Temple and Schur bounds for Cr₆ as a face-sharing double cubane

All 6 sites are Cr³⁺ (s = 3/2). H = Σ J Sᵢ·Sⱼ over 11 bonds (model values, cm⁻¹):
J = 10 on 1–5
J = 8 on 1–2, 1–3, 1–4, 1–6, 2–3, 2–4, 2–5, 2–6, 5–6
J = 6 on 3–4
Bound E(S), the lowest energy of total spin S, and find the ground state's spin.

Bounds are rounded outwards (lower ones down, upper ones up), and the squared elements w and the terms of Schur's sum are rounded up. Errors and differences come from the printed numbers.

With S(…) summing spins, H is H₀ = 6 S₃·S₄ + 8 S₅·S₆ + 8 S₁·S(3,4,5,6) + 8 S(1,3,4,5,6)·S₂ plus V = 2 S₁·S₅. If S(3,4), S(5,6), S(3,4,5,6) and S(1,3,4,5,6) have spins a, b, c and d, H₀ has Kambe's levels ε = 3 a(a+1) + 4 b(b+1) − 4 c(c+1) + 4 S(S+1) − 82.5. Also 2 S₁·S₅ ≥ −2×(3/2)×(3/2 + 1) = −7.5.

By Weyl, a sector's nth level is at least its nth ε − 7.5; ρ is this bound for n = 2. Its first Kambe state has ⟨H⟩ = η ≥ E, where each bond of V adds J × projection factors × the dot product of the groups it joins. V's squared elements w to other states follow from 6j symbols, and only nonzero ones are listed. Temple gives E ≥ η − Σw/(ρ − η) if η < ρ. The Schur complement gives E ≥ L if L < ρ and Σ w/(ε − 7.5 − L) ≤ η − L.

S = 3, 120 multiplets: (a, b, c, d) = (3, 3, 6, 9/2) at ε = −118.5, (3, 2, 5, 7/2) at −94.5, (3, 2, 5, 9/2) at −94.5, (2, 3, 5, 7/2) at −88.5, …
  η = −118.5 + 2×(1/4)×(−21/2) = −123.75, and ρ = −102.
  To (3, 2, 5, 9/2) at −94.5: w = 2²×351/352 < 3.989
  To (3, 3, 5, 9/2) at −70.5: w = 2²×351/704 < 1.995
  Temple: E ≥ −123.75 − 5.984/21.75 ≥ −124.026.
  Schur: L = −123.975 works, as 3.989/21.975 + 1.995/45.975 ≤ 0.1816 + 0.0434 = 0.225 ≤ 0.225.

S = 2, 120 multiplets: (a, b, c, d) = (3, 2, 5, 7/2) at ε = −118.5, (2, 3, 5, 7/2) at −112.5, (2, 2, 4, 5/2) at −96.5, (2, 2, 4, 7/2) at −96.5, …
  η = −118.5 + 2×(1/5)×(−9) = −122.1, and ρ = −120.
  To (3, 1, 4, 7/2) at −94.5: w = 2²×77/50 = 6.16
  To (3, 3, 5, 7/2) at −94.5: w = 2²×81/200 = 1.62
  To (3, 2, 4, 7/2) at −78.5: w = 2²×77/200 = 1.54
  To (3, 3, 4, 7/2) at −54.5: w = 2²×7/400 = 0.07
  Temple: E ≥ −122.1 − 9.39/2.1 ≥ −126.572, worse than Weyl's −126.
  Schur: L = −122.523 works, as 6.16/20.523 + 1.62/20.523 + 1.54/36.523 + 0.07/60.523 ≤ 0.3002 + 0.079 + 0.0422 + 0.0012 = 0.4226 ≤ 0.423.

Diagonalization certifies −123.932285 ≤ E(3) ≤ −123.932284. Errors from that upper end, relative to η − E ≈ −123.75 + 123.932284 = 0.182284, with Schur and Ritz keeping the lowest Kambe states exactly:
  Weyl: ≥ −126 (1134%)
  Temple: ≥ −124.026 (51%)
  1 state: ≥ −123.975 (23%), ≤ −123.75 (100%)
  3 to 5 states: ≥ −123.9364 (2.3%), ≤ −123.894 (21%)
  13 to 16 states: ≥ −123.932341 (0.031%), ≤ −123.93181 (0.26%)
Second-order perturbation theory, −123.75 − 3.989/24 − 1.995/48 ≈ −123.958, is too low by 14% of η − E.

For other spins Weyl gives E(1) ≥ −120 from (2, 2, 4, 5/2), E(0) ≥ −112 from (2, 1, 3, 3/2), E(4) ≥ −94 from (3, 3, 6, 9/2), and no less for the rest. So S = 3 is lowest, by between −122.523 + 123.932284 = 1.409284 and −122.1 + 123.932285 = 1.832285 cm⁻¹.